Ground-state conditions on ⟨X⟩ for the transverse-field Ising antiferromagnet on a six-coordinated trigonal net, J = (1, 0.2), h = 5

Spins 1/2 with Pauli matrices X, Y, Z sit on an infinite six-coordinated trigonal net. Its 3D cell has six sites (A1 to A6), and A2(1,1,0) is A2 shifted by (1,1,0) cells. Each cell's 18 bonds form two symmetry classes:
class 1, J₁ = 1: A1–A2, A1–A2(1,1,0), A1–A3, A1–A3(1,0,0), A2–A3, A2–A3(0,−1,0), A4–A5, A4–A5(0,−1,0), A4–A6, A4–A6(−1,−1,0), A5–A6, A5–A6(−1,0,0) (making sheets)
class 2, J₂ = 0.2: A1–A6(1,0,0), A1–A6(0,−1,1), A2–A4, A2–A4(0,0,1), A3–A5(1,1,0), A3–A5(1,0,1) (making chains)
H = Σ J ZᵢZⱼ − h Σ Xᵢ counts each bond once, with h = 5. Bound x, the mean of ⟨X⟩ over the sites, from both sides, for every periodic state that has the least energy per site, e.

Bounds and ranges are rounded outwards (lower ends down, upper ends up). Widths and percentages come from the printed numbers.

Let z₁, z₂ be the means of ⟨ZZ⟩ over each class and x that of ⟨X⟩ over the sites. Then e = 2z₁ + 0.2 z₂ − 5x. A ground state is stationary, ⟨[H, O]⟩ = 0 for any local O. It is also stable, ⟨P†[H, P]⟩ ≥ 0, as no local operator P can lower its energy (Bratteli–Kishimoto–Robinson). Both conditions are linear in the state, so they survive averaging over symmetries.

Call A1 site 0 and its neighbours A2, A3, A3(1,0,0), A2(1,1,0), A6(1,0,0), A6(0,−1,1) sites 1 to 6. Then
  [H, Z₀]/2i = 5Y₀
  [H, Y₀]/2i = −5Z₀ − X₀Z₁ − X₀Z₂ − X₀Z₃ − X₀Z₄ − 0.2 X₀Z₅ − 0.2 X₀Z₆
For P = aZ₀ + ibY₀, stability reads a²(5x) + 2ab(5) + b²(5x − 4z₁ − 0.4 z₂) ≥ 0 for all real a and b. So x > 0 and, since |⟨ZZ⟩| ≤ 1, the determinant gives 5x² + 4.4 x ≥ 5. That alone proves x ≥ 0.652.
Stationarity of Y₀Z₁, with equivalent strings merged, is
  −x + 5⟨Y₀Y₁⟩ − 5z₁ − ⟨X₀Z₁Z₂⟩ − ⟨X₀Z₁Z₃⟩ − ⟨X₀Z₁Z₄⟩ − 0.2 ⟨X₀Z₁Z₅⟩ − 0.2 ⟨X₀Z₁Z₆⟩ = 0.

Any state bounds e from above. These repeat a unit along the given cell vectors, perhaps with commuting or disjoint gates on top, so that interval arithmetic can evaluate them on the infinite lattice.
optimized unit | repeated by | e ≤
six unentangled spins | (1,0,0) (0,1,0) (0,0,1) | −5 + 10⁻⁶
six spins with 18 commuting gates exp(−iθSᶻSᶻ), one a bond, in local axes | (1,0,0) (0,1,0) (0,0,1) | −5.0912
two 12-site clusters | (1,1,1) (1,1,−1) (1,−1,1) | −5.0680
two 12-site clusters joined by four 4-site gates | (1,1,1) (1,1,−1) (1,−1,1) | −5.0905

The matrix ⟨P†Q⟩ over any list of operators is positive semidefinite in every state. A ground state averaged over symmetries keeps its energy, so entries can be equated under translations and 12 point operations, and many vanish or coincide by spin symmetries and time reversal. Optimizing over the remaining entries, or moments, is a semidefinite program, whose dual certificate is verified in interval arithmetic. The list is centred on A1, with 1 included, and reach is the sum of an operator's sites' distances from the centre, in bonds. This positivity uses X, Y, Z to reach 2 (99); H's own bond strings to reach 2 (8); other Pauli strings on bonds to reach 2 (64). Stability uses X, Y, Z to reach 1 (21); bond strings to reach 1 (54). The equations come from those short products O of two listed operators whose commutator needs no new moment. Each row minimizes and maximizes x, and also e where no trial energy is assumed.
row | constraints | moments | equations | x | width, of the possible 2 | e | seconds for x
1 | positivity, and e at most the unentangled state's | 833 | 0 | 0.930 to 1.000 | 3.5% | ≥ −5.0934 | 0.8
2 | positivity, and e at most the best trial state's | 833 | 0 | 0.977 to 0.988 | 0.55% | ≥ −5.0934 | 1
3 | positivity and stationarity, with no trial state | 833 | 18 | −0.976 to 0.984 | 98% | −5.0934 to 5.1161 | 0.9
4 | row 3, and stability for P on one site | 833 | 18 | 0.959 to 0.984 | 1.3% | −5.0934 to −5.0021 | 1
5 | row 3, and stability for sums of one-site operators | 833 | 18 | 0.981 to 0.984 | 0.15% | −5.0934 to −5.0876 | 1
6 | row 5, with bond strings in those sums | 1105 | 57 | 0.982 to 0.984 | 0.10% | −5.0934 to −5.0920 | 2
7 | row 6 without stationarity | 1105 | 0 | 0.981 to 0.984 | 0.15% | −5.0934 to −5.0919 | 3
8 | row 6, and e at most the best trial state's | 1105 | 57 | 0.982 to 0.984 | 0.10% | ≥ −5.0934 | 4
9 | row 8 with longer lists | 3211 | 91 | 0.982 to 0.984 | 0.10% | ≥ −5.0932 | 45

Row 9 takes X, Y, Z to reach 3 (297); H's own bond strings to reach 4 (52) for positivity. The trial energy alone (row 2) leaves a window of 0.011, stability and stationarity alone (row 6) leave 0.002, and together (row 8) they leave 0.002. With no wavefunction at all, the conditions prove e ≤ −5.0920, which beats every trial state here.

The rows' certificates aren't printed. Row 9 gives the best lower bound on e, and row 6 the best upper one. So −5.0932 ≤ e ≤ −5.0920.
The result is 0.982 ≤ x ≤ 0.984, from row 6. The unentangled state has 1.000, which is ruled out, and the best trial state has 0.984. Row 8 also bounds other symmetry-averaged means:
mean | proved range
z₁ | −0.088 to −0.085
z₂ | −0.024 to −0.017
ZZ on A1–A5(1,0,0) (2 steps apart) | −0.003 to 0.007
ZZ on A1–A2(1,0,0) (2 steps apart) | 0.004 to 0.017
ZZ on A1–A6 (3 steps apart) | −0.019 to 0.015
ZZ on A1–A6(0,0,1) (3 steps apart) | −0.018 to 0.015

At other fields, row 6 needs no trial state to give:
h | x | e | width of e's range, relative to its lower end
2 | 0.881 to 0.930 | −2.2114 to −2.1854 | 1.2%
3 | 0.953 to 0.961 | −3.1483 to −3.1411 | 0.23%
4 | 0.973 to 0.976 | −4.1145 to −4.1117 | 0.068%
6 | 0.987 to 0.989 | −6.0789 to −6.0781 | 0.013%
7 | 0.990 to 0.992 | −7.0683 to −7.0678 | 0.0071%
9 | 0.994 to 0.995 | −9.0539 to −9.0536 | 0.0033%